Ranking seven arrangements of He₃⁴⁺ at R = 1.25 bohr

Two electrons move in the continuum around fixed charges Z = 2, 2 and 2. In atomic units Ĥ is the sum of h = −∇²/2 − ΣZ/r for each electron and the Coulomb energies among the electrons and among the centres. With R = 1.25, the shapes are:
(a) He(1), He(2) and He(3) lie on a line in that order, with spacing R (D∞h)
(b) He(1), He(2) and He(3) lie on a line in that order, with spacings R and 5R/4 (C∞v)
(c) He(1), He(2) and He(3) lie on a line in that order, with spacings R and 3R/2 (C∞v)
(d) He(1), He(2) and He(3) lie on a line in that order, with spacings R and 2R (C∞v)
(e) He(1) and He(3) are each a distance R from He(2), at an angle of 30° (C2v, in the yz plane)
(f) He(1) and He(3) are each a distance R from He(2), at an angle of 45° (C2v, in the yz plane)
(g) He(1) and He(3) are each a distance R from He(2), at an angle of 75° (C2v, in the yz plane)
How are their lowest singlets and triplets ordered?

Bounds are rounded outwards (lower ones down, upper ones up). Widths come from the printed bounds.

Each shape's own Coulomb energy, and certified bounds on its lowest one-electron levels, are:

shape | centres' energy | lower bounds on the levels of h
(a) | 2·4/1.25 + 4/2.5 = 8 | 1σg −5.338, 1σu −4.321, 2σg −3.458
(b) | 4/1.25 + 4/1.5625 + 4/2.8125 ≈ 7.182 | 1σ −5.032, 2σ −4.087, 3σ −3.466
(c) | 4/1.25 + 4/1.875 + 4/3.125 ≈ 6.613 | 1σ −4.856, 2σ −3.853, 3σ −3.436
(d) | 4/1.25 + 4/2.5 + 4/3.75 ≈ 5.867 | 1σ −4.648, 2σ −3.500, 3σ −3.300
(e) | 4/0.647 + 2·4/1.25 ≈ 12.582 | 1a₁ −7.033, 2a₁ −4.752, 1b₂ −3.859
(f) | 4/0.9567 + 2·4/1.25 ≈ 10.581 | 1a₁ −6.353, 2a₁ −4.524, 1b₂ −4.139
(g) | 2·4/1.25 + 4/1.522 ≈ 9.028 | 1a₁ −5.739, 1b₂ −4.350, 2a₁ −4.073

The electrons' repulsion is positive, so filling those levels gives a lower bound, called bare. Bazley's bound restores part of the repulsion, by the Cauchy–Schwarz inequality 1/r₁₂ ≥ (Q r₁₂ Q)⁻¹ on a set Q of orbital pairs. Correlated Gaussians give the upper bound. If that lies below Bazley's bound ρ on the next level of the same symmetry (or a later one, if several are treated together), their residual, weighted by the inverse kinetic energy, gives a third lower bound (Temple and Lehmann). The lowest singlet has no node and so is totally symmetric, while for other spins the lower bounds are taken over every symmetry and Gaussians are tried in the likeliest. The leading configurations' weights are uncertified. Energies below include the centres' own, unrounded. Each enclosure's width is divided by the difference between the table's highest and lowest upper bounds, and braces group overlapping enclosures.

singlet | lowest found | bare | Bazley | best enclosure | width
(a) | ¹Σg⁺ (1σg)² 94% | −2.676 | −1.667 | [−1.6233693, −1.6233591] | 0.00044%
(b) | ¹Σ⁺ (1σ)² 92% | −2.882 | −1.900 | [−1.854631, −1.854486] | 0.0063%
(c) | ¹Σ⁺ (1σ)² 93% | −3.099 | −2.093 | [−2.041456, −2.041291] | 0.0071%
(d) | ¹Σ⁺ (1σ)² 96% | −3.430 | −2.411 | [−2.3535694, −2.3534838] | 0.0037%
(e) | ¹A₁ (1a₁)² 97% | −1.485 | −0.121 | [−0.0341406, −0.0341244] | 0.00070%
(f) | ¹A₁ (1a₁)² 97% | −2.125 | −0.971 | [−0.9146371, −0.9146149] | 0.00096%
(g) | ¹A₁ (1a₁)² 97% | −2.450 | −1.432 | [−1.3835575, −1.3835361] | 0.00092%

So (d) < (c) < (b) < (a) < (g) < (f) < (e), with (d) the lowest of these by at least 0.3120278. Of 21 comparisons with the upper bounds, the bare bounds settle 5, Bazley's 21 and the best 21. Without the centres' energy the order is (e) < (f) < (g) < (a) < (b) < (c) < (d).

triplet | lowest found | bare | Bazley | best enclosure | width
(a) | ³Σu⁺ 1σg 1σu 98% | −1.659 | −1.046 | [−1.03755409, −1.03754830] | 0.00017%
(b) | ³Σ⁺ 1σ 2σ 98% | −1.937 | −1.376 | [−1.369585, −1.369450] | 0.0040%
(c) | ³Σ⁺ 1σ 2σ 93% | −2.096 | −1.580 | [−1.569848, −1.569667] | 0.0053%
(d) | ³Σ⁺ 1σ 2σ 55% | −2.282 | −1.815 | [−1.808878, −1.808579] | 0.0088%
(e) | ³A₁ 1a₁ 2a₁ over 99% | 0.796 | 1.583 | [1.6002486, 1.6002699] | 0.00062%
(f) | ³A₁ 1a₁ 2a₁ over 99% | −0.296 | 0.466 | [0.4801022, 0.4801291] | 0.00079%
(g) | ³B₂ 1a₁ 1b₂ over 99% | −1.061 | −0.361 | [−0.3465162, −0.3464902] | 0.00076%

So (d) < (c) < (b) < (a) < (g) < (f) < (e), with (d) the lowest of these by at least 0.238731. Of 21 comparisons with the upper bounds, the bare bounds settle 15, Bazley's 21 and the best 21. Without the centres' energy the order is (e) < (f) < (g) < (a) < (b) < (c) < (d).